The scattering length of the potential r e^(−r) + 4r e^(−4r) in the s wave, bounded by its Born series

In the continuum in three dimensions, H = −∇² + g v(r) (ħ = 1, mass ½), with v(r) = r e^(−r) + 4r e^(−4r). At zero energy and ℓ = 0 the radial function R approaches 1 − a/r. How tightly do N Born terms confine a at g = −0.39 and g = 2, and what changes with v multiplied by e^(−r)?

Bounds are rounded outwards (lower ones down, upper ones up), as is the limit on the eigenvalues x, but coefficients in formulas go to the nearest. Percentages, except shares of μ, come from the printed numbers.

Expand r R = Σ(−g)ⁿfₙ from the free solution f₀ = r. Later orders are bounded and solve −fₙ₊₁″ = v fₙ with fₙ₊₁(0) = 0. Then a = m₀g − m₁g² + m₂g³ − …, with mₙ = fₙ₊₁(∞).

v f₀ = r²e^(−r) + 4r²e^(−4r)
f₁ = 195/32 − (6 + 4r + r²)e^(−r) − (3/32 + r/4 + r²/4)e^(−4r)
m₀ = 195/32 = 6.09375
v f₁ = 195r e^(−r)/32 − (6r + 4r² + r³)e^(−2r) + 195r e^(−4r)/8 − (771r/32 + 65r²/4 + 17r³/4)e^(−5r) − (3r/8 + r² + r³)e^(−8r)
f₂ = 110354133/12800000 − (195/16 + 195r/32)e^(−r) + (15/4 + 37r/8 + 7r²/4 + r³/4)e^(−2r) − (195/256 + 195r/128)e^(−4r) + (28707/50000 + 32123r/20000 + 427r²/500 + 17r³/100)e^(−5r) + (15/4096 + 37r/2048 + 7r²/256 + r³/64)e^(−8r)
m₁ ≈ 8.621417
m₂ ≈ 13.03955, m₃ ≈ 19.88957, m₄ ≈ 30.37769, m₅ ≈ 46.40628, m₆ ≈ 70.89479

These are moments of a positive measure μ on the eigenvalues x of the Birman–Schwinger kernel K = √v (−∇²)⁻¹ √v, and a = ∫ g dμ/(1 + gx). Here Tr K = 17/8 = 2.125, which exceeds each x, so 0 < x < 1/0.47. For g > −0.47, Jensen's inequality for dμ shows that (195g/32)/(1 + 1.41480g) is below a for repulsion and above it for attraction. For x dμ it gives a ≤ 195g/32 − 8.62142g²/(1 + 1.51246g). For (1 − 0.47x)dμ, whose mean is (m₁ − 0.47m₂)/(m₀ − 0.47m₁) ≈ 1.22097, it gives a ≥ 4.79105g/(1 + 1.22097g) + 1.30270g/(1 + 100g/47). With m₀m₂ − m₁² ≈ 5.1309, m₀m₃ − m₁m₂ ≈ 8.7827 and m₁m₃ − m₂² ≈ 1.4464, the two-point Gauss rule sharpens the first formula to (195g/32 + 1.80931g²)/(1 + 1.71171g + 0.281897g²). Decimals are shown rounded, while these formulas, the Born sums and the bounds use unrounded ones. The tables use such rules for N moments, fixing nodes at the ends of the range as needed (Radau, Lobatto), and gaps are relative to a as found by direct integration.

At g = −0.39 the sector has no bound state, since 0.39 < 0.47:
N | Born sum | lower | upper | gap
1 | −2.377 | −13.97 | −2.37 | 207%
2 | −3.688 | −10.09 | −5.30 | 86%
3 | −4.461 | −6.56 | −5.573 | 18%
4 | −4.922 | −5.71 | −5.59901 | 2.0%
5 | −5.196 | −5.6022 | −5.599561 | 0.047%
6 | −5.359 | −5.599658 | −5.59957873 | 0.0014%
Direct integration (uncertified) gives −5.59957894, so the four-term sum misses by 12% and the Gauss rule by 0.010%.

At g = 2 the series diverges, its radius being below m₀/m₁ ≈ 0.7068:
N | Born sum | lower | upper | gap
1 | 12.19 | 2.31 | 12.19 | 282%
2 | −22.30 | 3.18 | 5.63 | 70%
3 | 82.02 | 3.27 | 3.62 | 10%
4 | −236.2 | 3.4993 | 3.588 | 2.5%
5 | 735.9 | 3.5009 | 3.50740 | 0.19%
6 | −2234 | 3.506407 | 3.50719 | 0.022%
7 | 6840 | 3.506417 | 3.5064559 | 0.0011%
Direct integration (uncertified) gives 3.5064526, so the upper bound has 92% of the slack at N = 4.

With v multiplied by e^(−r):
v f₀ = r²e^(−2r) + 4r²e^(−5r)
f₁ = 2067/5000 − (3/8 + r/2 + r²/4)e^(−2r) − (24/625 + 16r/125 + 4r²/25)e^(−5r)
m₀ = 2067/5000 = 0.4134
m₁ ≈ 0.08379823, m₂ ≈ 0.01835136, m₃ ≈ 0.004062339
Now Tr K = 157/500 = 0.314 and Tr K² ≈ 0.051255, so 0 < x < 1/4.4. For g > −4.4, 0.0638878g/(1 + 0.0683016g) + 0.349512g/(1 + 5g/22) ≤ a ≤ 2067g/5000 − 0.0837982g²/(1 + 0.218995g). At g = −0.39 that is −0.1751650 ≤ a ≤ −0.1751619, around the integrated −0.1751631721, a gap of 0.0018% instead of 18%. The Gauss rule (2067g/5000 + 0.0199052g²)/(1 + 0.250855g + 0.00645822g²) gives a ≤ −0.1751631683. Numerically, the largest x is 1/4.508 instead of 1/0.6546, and its share of μ 90% instead of 92%.